Bound states of a tree with nine attractive vertices and one lead

The wires are AB, BC, BE, FI, GH of length 1; CD, EF, EG, HK, IJ of length 2. A half-infinite lead starts at H. A continuous ψ has the energy ∫ψ′² + Σαψ(vertex)², with α = −1 at B, C, D, E, F, G, H, I and J; α = 0 at A and K. Count the levels λ = −κ² below the continuum, and bound them.

Bounds on λ and κ are rounded outwards (lower ones down, upper ones up), and for the supersolution κ coth κℓ is rounded down and κ/sinh κℓ up. Percentages and factors come from the printed bounds, and are rounded up.

For given vertex values, named after the vertices, the least energy is approached with ψ linear on the wires and nearly constant on the leads:

A² + 2B² + C²/2 − D²/2 + E² + F²/2 + G²/2 + H²/2 + I²/2 − J²/2 + K²/2 − 2AB − 2BC − 2BE − CD − EF − EG − 2FI − 2GH − HK − IJ
= (A − B)² − (1/2)(D + C)² + (C − B)² − (1/2)(J + I)² + (I − F)² − (1/2)(F + E)² + (1/2)(K − H)² + (3/2)(E − 2B/3 − G/3)² − (2/3)(B + G/2)² + (1/2)(G − 2H)² − 2H².

With five negative squares, there are exactly five negative levels.

Cutting every wire at its midpoint lowers all levels, and forcing ψ = 0 at a vertex's neighbours raises the lowest. Either way, each attractive vertex is left at the centre of a star, whose κ solves one equation.

vertex | cut star | pinned star
B | κ[3 tanh(κ/2)] = 1, κ ≤ 0.84 | unbound: Σ1/ℓ = 3 ≥ 1
C, F, G, I | κ[tanh(κ/2) + tanh(κ)] = 1, κ ≤ 0.888 | unbound: Σ1/ℓ = 3/2 ≥ 1
D, J | κ[tanh(κ)] = 1, κ ≤ 1.2 | κ[coth(2κ)] = 1, κ ≥ 0.957
E | κ[tanh(κ/2) + 2 tanh(κ)] = 1, κ ≤ 0.67 | unbound: Σ1/ℓ = 2 ≥ 1
H | κ[1 + tanh(κ/2) + tanh(κ)] = 1, κ ≤ 0.562 | unbound: Σ1/ℓ = 3/2 ≥ 1

So −1.44 ≤ λ₁ ≤ −0.915.

For given vertex values, the least energy plus κ²∫ψ² is a quadratic form. Its matrix Q has the diagonal α + κ×(leads) + Σκ coth κℓ and the off-diagonals −κ/sinh κℓ. At κ = 1.05, (κ coth κℓ, κ/sinh κℓ) is (1.343, 0.838) for ℓ = 1; (1.081, 0.262) for ℓ = 2. Rounded down and applied to (2, 3, 5, 17, 3, 10, 2, 1, 16, 52, 1), Q gives

A: 1.343×2 − 0.838×3 = 0.172
B: 3.029×3 − 0.838×(2 + 5 + 3) = 0.707
C: 1.424×5 − 0.838×3 − 0.262×17 = 0.152
D: 0.081×17 − 0.262×5 = 0.067
E: 2.505×3 − 0.838×3 − 0.262×(10 + 2) = 1.857
F: 1.424×10 − 0.262×3 − 0.838×16 = 0.046
G: 1.424×2 − 0.262×3 − 0.838×1 = 1.224
H: 2.474×1 − 0.838×2 − 0.262×1 = 0.536
I: 1.424×16 − 0.838×10 − 0.262×52 = 0.78
J: 0.081×52 − 0.262×16 = 0.02
K: 1.081×1 − 0.262×1 = 0.819

Such a positive vector with no negative row (a supersolution) makes Q positive semidefinite, so λ₁ ≥ −1.1025. In general Q has one negative pivot for each level below −κ². Take the pivots from A to K.

At κ = 1.044 they are 1.34, 2.49, 1.13, 0.016, 1.87, 1.38, 1.38, 1.95, 0.905, 0.00025, 1.04, and at 1.043 the negative one is J's −0.0010, so −1.0900 ≤ λ₁ ≤ −1.0878.
At κ = 1.033 they are 1.33, 2.47, 1.11, 0.0031, 0.558, 1.27, 1.26, 1.87, 0.835, −0.018, 1.03, and at 1.032 the negative ones are E's −0.40 and J's −0.0096, so −1.0671 ≤ λ₂ ≤ −1.0650.
At κ = 0.668 they are 1.14, 1.68, 0.397, −0.591, 0.902, 0.754, 0.721, 0.382, −0.451, 0.083, 0.010, and at 0.667 the negative ones are D's −0.59, I's −0.46 and K's −0.065, so −0.4463 ≤ λ₃ ≤ −0.4448.
At κ = 0.537 they are 1.09, 1.45, 0.147, −1.49, 0.254, 0.093, −4.91, 1.50, −0.280, 0.295, 0.0079, and at 0.536 the negative ones are D's −1.5, G's −6.5, I's −0.29 and K's −0.012, so −0.2884 ≤ λ₄ ≤ −0.2872.
At κ = 0.37 they are 1.05, 1.22, −0.149, 0.990, −1.27, 0.798, 0.764, −0.247, −0.348, 0.188, 0.0026, and at 0.369 the negative ones are C's −0.15, E's −1.3, H's −0.25, I's −0.36 and K's −0.056, so −0.13690 ≤ λ₅ ≤ −0.13616.

Against those upper bounds, κ² of the deepest cut stars overstates the binding energies by at most 33%, 36%, 78%, a factor of 2.8 and a factor of 5.8, and the supersolution, with κ set just above the numerical ground state's, overstates the first by at most 1.4%.

With R the inverse of the zero-energy form's matrix, changing one α by −1/Rᵥᵥ makes that form singular, and a level passes through zero.

vertex | α | Rᵥᵥ | the count becomes
A | 0 | −1/2 | 4 for α ≥ 2
B | −1 | −3/2 | 4 for α ≥ −1/3
C | −1 | −1/2 | 4 for α ≥ 1
D | −1 | −5/2 | 4 for α ≥ −3/5
E | −1 | 0 | 5 for every α
F | −1 | −2 | 4 for α ≥ −1/2
G | −1 | 0 | 5 for every α
H | −1 | −1/2 | 4 for α ≥ 1
I | −1 | −1 | 4 for α ≥ 0
J | −1 | −3 | 4 for α ≥ −2/3
K | 0 | 3/2 | 6 for α < −2/3